Is there a complete gap above band 2 of a rectangular lattice with plane group pg?

An atom in the infinite continuum has H = −∇² + V with

V = cos x + 0.5 sin x cos y + 0.8 sin 2x sin y.

The coordinates are the phases bᵢ·r of the cell's reciprocal basis, so ∇² = ∂x² + 2∂y², with energies in units of ħ²b₁²/2m. Reciprocal vectors G = (h, j) have integer entries, and |G|² = h² + 2j². Bound Δ = min E₃(k) − max E₂(k), over the whole Brillouin zone of the primitive cell.

Bounds are rounded outwards (lower ones down, upper ones up), and squared distances are rounded up. Percentages and bounds on Δ come from the printed numbers, unless marked “before rounding” or “by slope”.

Term by term V ≥ −(1×1 + 0.5×1 + 0.8×1) = −2.3, and subdividing the cell proves V ≥ v = −1.63. Treated as separate oscillators (uncertified), the wells give Δ ≈ 1.8.

well at (in units of π) | per primitive cell | V | curvatures κ | quanta √(2κ) | lowest level
(0.80, 0.62) | 2 | −1.62 | 1.60, 3.80 | 1.79, 2.76 | 0.66

Symmetry and time reversal leave 1/4 of the zone, a quadrilateral with corners Γ = (0, 0), X = (1/2, 0), Y = (0, 1/2) and S = (1/2, 1/2), where |k|² ≤ 3/4. Plane waves up to a cutoff give upper bounds. On the rest H(k) ≥ d(G) = (|G| − |k|max)² − 1.63. If every d exceeds 1.6, subtracting Σ V|G⟩⟨G|V/(d − 1.6) over them (Schur) gives a lower matrix, whose levels below 1.6 are lower bounds at every k. Where a coarse search puts the edges, the two matrices give:

G² up to | waves | least d | E₂ at Γ | E₃ at (1/2, 3/10)
4 | 11 | (√6 − 0.866)² − 1.63 ≈ 0.9 | ≤ 0.7915, no lower bound | ≤ 0.8683, no lower bound
11 | 27 | (√12 − 0.866)² − 1.63 ≈ 5.1 | [0.7749, 0.7787] | [0.8266, 0.8319]
22 | 51 | (√24 − 0.866)² − 1.63 ≈ 14.6 | [0.777351, 0.777366] | [0.829311, 0.829369]
44 | 101 | (√48 − 0.866)² − 1.63 ≈ 35.1 | [0.7773572, 0.7773573] | [0.8293262, 0.8293263]

With 101 waves, the symmetry points and corners show that Δ ≤ 1.0659 − 0.7773 = 0.2886:

k | levels for V = 0 | lower bands, roughly | E₂ | E₃
Γ | 0, 1 (×2) | −0.423 | [0.7773, 0.7774] | [1.2355, 1.2356]
X | 1/4 (×2), 9/4 (×6) | −0.393 | [0.5106, 0.5107] | [1.5398, 1.5399]
Y | 1/2 (×2), 3/2 (×4) | 0.061 | [0.0607, 0.0608] | [1.3420, 1.3421]
S | 3/4 (×4) | 0.088 | [0.0878, 0.0879] | [1.0658, 1.0659]

In between, use that H(k) − |k|² is affine in k. Cut the domain into six cells and freeze the two lowest states of each centre. Their top Ritz value is at least E₂ and convex in k, so the corners prove E₂ ≤ 0.9155:

corners | top Ritz value there
Γ, (0, 1/4), (1/8, 1/8) | 0.8485, 0.7576, 0.7458
Γ, X, (1/4, 1/4) | 0.9155, 0.5639, 0.7009
(0, 1/4), Y, (1/4, 1/4) | 0.6302, 0.1047, 0.6558
(1/8, 1/8), (0, 1/4), (1/4, 1/4) | 0.7850, 0.6732, 0.6038
(1/4, 1/4), Y, S | 0.6511, 0.1452, 0.1852
(1/4, 1/4), X, S | 0.6135, 0.8380, 0.5018

For E₃, cut the domain afresh, and in each cell add to the lower matrix a large multiple of the projector on the centre's two lowest states. That has rank two, so the least eigenvalue μ is still at most E₃. For any point c, μ − |k − c|² is concave in k, so its least value at the corners bounds the whole cell. With rounded entries this gives E₃ ≥ 0.7919, as the worst cell keeps the better bound that the same test gave on a larger cell, from which it was cut:

corners | μ there | c | squared distance to c | least difference | bound kept from a larger cell
Γ, Y, (1/4, 1/4) | 1.1443, 1.1807, 0.8904 | (1/4, 1/4) | 0.1875, 0.1875, 0 | 0.8904 | –
Γ, X, (1/4, 1/4) | 1.1091, 1.5294, 0.8021 | (1/4, 1/4) | 0.1875, 0.1875, 0 | 0.8021 | –
(1/4, 1/4), Y, S | 0.8494, 1.2782, 0.9798 | (0.29, 0.29) | 0.0048, 0.1723, 0.1323 | 0.8446 | –
(1/4, 1/4), X, (1/2, 1/4) | 0.8248, 1.5129, 0.8255 | (0.37, 0.25) | 0.0144, 0.1419, 0.0169 | 0.8086 | –
(1/4, 1/4), (1/2, 1/4), (3/8, 3/8) | 0.9047, 0.8218, 0.8605 | (0.49, 0.26) | 0.0578, 0.0003, 0.0397 | 0.8208 | –
(3/8, 3/8), (1/2, 1/4), S | 0.8965, 0.7670, 1.0383 | (1/2, 1/4) | 0.0469, 0, 0.1250 | 0.7670 | 0.7919 on (1/4, 1/4), (1/2, 1/4), S

Conversely, E₂ ≥ 0.7773572 at Γ and E₃ ≤ 0.8293259 at about (0.500, 0.300), found by the bisection below, so Δ ≤ 0.0519687. The slack is the distance to that, as a share of its size. Now bisect the worst cell repeatedly, each half keeping its parent's bound if that is better. Here the corner values and distances aren't rounded. For comparison, the last column uses only that √(E + 1.63) has slope at most 1 in k, with at least as many cells.

cells | max E₂ ≤ | min E₃ ≥ | Δ ≥ | slack | time | Δ ≥, by slope
2 + 2 | 1.4156 | 0.3501 | −1.0655 | 2150% | 37 ms | −2.6849
6 + 6 | 0.9155 | 0.7919 | −0.1236 | 338% | 0.1 s | −1.4242
24 + 24 | 0.7810 | 0.8285 | 0.0475 | 8.6% | 0.6 s | −0.5437
100 + 100 | 0.7773586 | 0.8293257 | 0.0519671 | 0.0031% | 2.7 s | −0.1427

So 0.0519671 ≤ Δ ≤ 0.0519687, and the gap is complete. Before rounding, the cutoff's uncertainty in the two levels behind the upper bound makes up under 1% of this interval. Discarding the cells whose bounds rule them out puts the maximum within 0.0043 of Γ and the minimum within 0.003 of (0.5, 0.3), up to symmetry, so the gap is indirect. The symmetry points and corners alone overestimate Δ by at least 1.0658 − 0.7774 − 0.05197 = 0.23643. The oscillator estimate is about 35 times the gap.

The same proof at other depths gives:

V scaled by | max E₂ | min E₃ | Δ
0.25 | [1.0709, 1.0711] | [0.7784, 0.7785] | [−0.2927, −0.2924]
0.5 | [0.9894, 0.9895] | [0.8019, 0.8022] | [−0.1876, −0.1872]
0.75 | [0.8891, 0.8892] | [0.8200, 0.8201] | [−0.0692, −0.0690]
1 | [0.7773572, 0.7773586] | [0.8293257, 0.8293259] | [0.0519671, 0.0519687]

The gap opens between 0.75 and 1 times this depth.